Bottom of the lowest band, from local energies, in a one-dimensional lattice with a centre of inversion

A particle in the infinite continuum has H = −∇² + V, where

V = 2.5 C₁ − 0.8 C₂
C₁ = cos x
C₂ = cos 3x

Here x is the position times the lattice's wave number b, and energies are in units of ħ²b²/2m. Bound the least energy E₀, which is measured from V's mean.

Bounds are rounded outwards (lower ones down, upper ones up). Percentages come from the printed numbers.

Term by term V ≥ −(2.5×1 + 0.8×1) = −3.3, and subdividing the cell proves V ≥ v = −2.34. To improve on E₀ ≥ −2.34, write H = (∇ + ∇S)†·(∇ + ∇S) + ε, with S real and periodic. Here ε = V + ∇²S − |∇S|² is the local energy of exp(−S). The first term is nonnegative and annihilates exp(−S), so min ε ≤ E₀ ≤ max ε (Barta).

Build S from C₁ and C₂. Each symmetrized wave C below has −∇²C = tC, so its coefficient in ∇Cᵢ·∇Cⱼ is that in CᵢCⱼ times (tᵢ + tⱼ − t)/2.

wave | t | size at most
C₁ | 1 | 1
C₂ | 9 | 1
C₃ = cos 2x | 4 | 1
C₄ = cos 4x | 16 | 1
C₅ = cos 6x | 36 | 1

C₁² = 1/2 + (1/2) C₃, so |∇C₁|² = 1/2 − (1/2) C₃
C₁C₂ = (1/2) C₃ + (1/2) C₄, so ∇C₁·∇C₂ = (3/2) C₃ − (3/2) C₄
C₂² = 1/2 + (1/2) C₅, so |∇C₂|² = 9/2 − (9/2) C₅

For S = s₁C₁ + s₂C₂, ε has mean −0.5 s₁² − 4.5 s₂², and its terms include C₁ times 2.5 − s₁ and C₂ times −0.8 − 9 s₂.

The coefficients 2.5 and −4/45 would make ∇²S cancel V. Tuned for a term-by-term estimate, S = 0.23 C₁ − 0.089 C₂ gives
ε = −0.0620945 + 2.27 C₁ + 0.001 C₂ + 0.08786 C₃ − 0.06141 C₄ + 0.0356445 C₅.
The waves add up to at most 2.456 in size, so E₀ ≥ −2.52, which is no better than v.

Tuned for the true minimum, S = 0.83 C₁ − 0.071 C₂ gives
ε = −0.3671345 + 1.67 C₁ − 0.161 C₂ + 0.52124 C₃ − 0.17679 C₄ + 0.0226845 C₅.
At x = π, ε ≈ −1.51, and subdivision proves −1.52 ≤ ε ≤ 1.6 everywhere.

Since min ε is concave in S, it can be maximized numerically, and then proved by subdivision. The listed waves join S in order of their terms' sizes in the last ε above. The shortfall is measured from the upper end of −1.4022207 ≤ E₀ ≤ −1.4022206, which Ritz's method and a Schur complement give in 57 fully symmetric functions (the ground state is positive, so it has that symmetry).

waves in S | rounded coefficients of C₁, C₂ | E₀ ≥ | relative shortfall | time
C₁ and C₂ | 0.83, −0.071 | −1.513 | 7.9% | 5 ms
+ C₃, C₄ | 1.5, −0.003 | −1.4063 | 0.29% | 17 ms
+ C₅ | 1.5, −0.01 | −1.4036 | 0.098% | 18 ms
+ 5 more from the previous row's ε | 1.6, 0.005 | −1.402250 | 0.0021% | 41 ms

Add one wave to C₁ and C₂ and optimize again. C₃ with a rounded coefficient of 0.21 gives E₀ ≥ −1.426 (removing 79% of the shortfall), C₄ with −0.0095 gives −1.471 (38%) and C₅ with −0.00045 gives −1.504 (8.1%).

Second-order perturbation theory gives −2.5²×(1/2)/1 − 0.8²×(1/2)/9 ≈ −3.161, which is provably too low, by about 125% of |E₀|.